Second-order bounds on the dipole moment μ_y of SiH₂Cl⁻

SiH₂Cl⁻ has the mirror plane yz, with z pointing from Si to Cl and the SiH₂ bisector tilted by ω from −z towards +y. It has Si–H = 1.56 Å, Si–Cl = 2.28 Å, ∠HSiH = 91° and ω = 81°. Ĥ is the Coulomb Hamiltonian of 8 electrons (26 more are frozen) in 8 orbitals: 3a″² 12a′² 4a″² 13a′² of Hartree–Fock (RHF) in aug-cc-pVDZ, and the span of their 4 most occupied MP2 natural virtuals. Its rounded integrals define a finite-basis problem, not the continuum one. Energies are in Eh, with totals counted from E(RHF) = −749.639 Eh. The Fock levels are 3a″ −0.278 (56% on Cl), 12a′ −0.254 (93% on Cl), 4a″ −0.218, 13a′ −0.101 (77% on Si), 14a′ 0.445, 5a″ 0.448 (67% on Si), 15a′ 0.870 and 6a″ 0.887. Percentages are uncertified weights of orbitals on sets of like atoms and, below, of vectors in excitations i → a of the RHF determinant (only the largest are listed).

ψ is the lowest of 900 ¹A′ states (in Cs), and A is the dipole moment μ_y, Σqy over all charges q, about the centre of nuclear charge (in D). Operators are projected on these states. Enclose ⟨A⟩ in ψ with a width quadratic in the error of the trial states φ: configuration interaction truncated by excitation rank. A sharp floor under the second level may be used. Bounds are rounded outwards. Widths are taken from the printed bounds; other table entries, intermediate steps and diagnostics use unrounded values.

As exceptions, shares of the width and ratios quoted in the text come from the printed numbers. The bound s on the sine of φ's angle to ψ is rounded up.

The one-electron matrix of A has the rounded eigenvalues −4.66, −1.73, −1.68, 0.6, 1.97, 2.25, 2.42, 3.59, and the frozen electrons add 1.89. Filling the unrounded ones from either end with 4 pairs gives A₋ = −13.1 ≤ A ≤ A₊ = 22.4. The second ¹A′ level (97% 13a′ → 14a′), rounded down, is β = 0.299. A verified Cholesky factorization of Ĥ − β plus a rank-one term proves that only ψ lies below it (this step needs the whole matrix, and is not timed below). Let E and a be the means in φ, r = (Ĥ − E)φ, σ = ‖r‖ and f = (A − a)φ. By Temple and Eckart, the sine of φ's angle to ψ is at most s = σ/√(σ² + (β − E)²).

For x ⊥ φ, subtracting [Ĥ, |x⟩⟨φ| − |φ⟩⟨x|] from A leaves ⟨A⟩ unchanged since ψ is an eigenstate (the hypervirial theorem). In φ, the mean becomes a′ = a − 2⟨r, x⟩ and the spread ρ = ‖f − Kx‖, where K is Ĥ − E projected off φ. Splitting ψ along and across φ then puts ⟨A⟩ between a′ ∓ 2sρ + s²(A∓ − a′ ∓ 2σ‖x‖), and solving Kx ≈ f removes the term linear in s.

CISDTQ5 has E = −0.0432 and σ = 0.005460, so s = 0.005460/√(0.005460² + 0.3422²) ≈ 0.0160. It has a = 0.43094, ‖f‖ = 5.186 and ⟨r, f⟩ = −5.39×10⁻⁶. On f, K has mean 0.68318 and root mean square 0.72212, so the best multiple is x = (0.68318/0.72212²) f = 1.31 f, with ρ = 5.186×√(1 − (0.68318/0.72212)²) ≈ 1.68. With x minimizing ρ among m vectors f, Kf, …:
m | ms | ρ | ‖x‖ | a′ | 2sρ | lower | upper
0 | – | 5.19 | 0 | 0.43094 | 0.165 | 0.26 | 0.61
1 | 12 | 1.68 | 6.79 | 0.43095 | 0.0536 | 0.37 | 0.50
2 | 24 | 0.503 | 8.85 | 0.43123 | 0.0161 | 0.411 | 0.453
4 | 38 | 0.169 | 9.12 | 0.43104 | 0.00538 | 0.422 | 0.443
8 | 56 | 0.0216 | 9.19 | 0.43105 | 0.000688 | 0.426 | 0.438
16 | 92 | 0.000120 | 9.19 | 0.43105 | 3.81×10⁻⁶ | 0.4275 | 0.4367

At m = 16 the bounds are 0.43105 − 3.81×10⁻⁶ − 0.000254×(13.53 + 0.10) and 0.43105 + 3.81×10⁻⁶ + 0.000254×(21.97 + 0.10). The two terms in ρ are then 0.083% of the width, against 94% at m = 0. The last x is 34% 4a″ → 5a″, 23% 3a″ → 5a″ and 22% 13a′ → 14a′, and its largest contributions to a′ − a are 2.7×10⁻⁵ (3a″² 12a′² 4a″² → 5a″² 15a′² 6a″²), 2.5×10⁻⁵ (3a″ 12a′ 4a″² 13a′² → 14a′² 5a″² 15a′ 6a″) and 1.6×10⁻⁵ (3a″² 12a′ 4a″ 13a′² → 14a′² 5a″² 15a′ 6a″).

Diagonalization gives 0.431051, from which these errors are counted. Each row uses the first m within 15% of its best width, and the last column divides its width by 0.0848, the distance from RHF's 0.3463 to the uncertified true 0.4311 (A₋ or A₊ marks a bound no better than that):
φ | dimension | σ | s | error of a | of the last a′ | width at m = 0 | m used | lower | upper | relative width
RHF | 1 | 0.245 | 0.634 | −0.085 | 0.014 | 30 | 4 | −8 | 12 | 240
CISD | 81 | 0.0526 | 0.153 | −0.0042 | −0.00051 | 4.1 | 4 | 0.03 | 1.03 | 12
CISDT | 289 | 0.0521 | 0.152 | −0.0055 | −0.00034 | 4.1 | 4 | 0.04 | 1.02 | 12
CISDTQ | 611 | 0.00568 | 0.0166 | 1.7×10⁻⁵ | −9.2×10⁻⁶ | 0.36 | 8 | 0.426 | 0.438 | 0.14
CISDTQ5 | 819 | 0.00546 | 0.0160 | −0.00011 | −5.2×10⁻⁶ | 0.35 | 16 | 0.4275 | 0.4367 | 0.11
CISDTQ56 | 891 | 0.000296 | 0.000867 | 4.7×10⁻⁷ | −4.7×10⁻⁸ | 0.019 | 16 | 0.431040 | 0.431068 | 0.00033

From CISD to CISDTQ56, s falls 180-fold, the plain width 220-fold and the corrected one 36000-fold. The RHF value, 0.34625104, is first excluded by CISDTQ, and CISDTQ56 proves that correlation in this space raises ⟨A⟩ by 0.084788 to 0.084817 D. ⟨A⟩ is positive, as CISD is the first to prove. Of the uncertified shift, 0.0848, changes of occupation (chiefly 12a′ −0.015, 13a′ −0.040, 14a′ +0.023, 5a″ +0.025 and 6a″ +0.015) supply 0.0297. The other 0.0551 is off-diagonal, A_pq times the density matrix, with its largest terms from 4a″–5a″ (2×1.86×0.0151 ≈ 0.056), 3a″–5a″ (2×1.73×0.00740 ≈ 0.026) and 3a″–4a″ (2×1.86×(−0.00402) ≈ −0.015).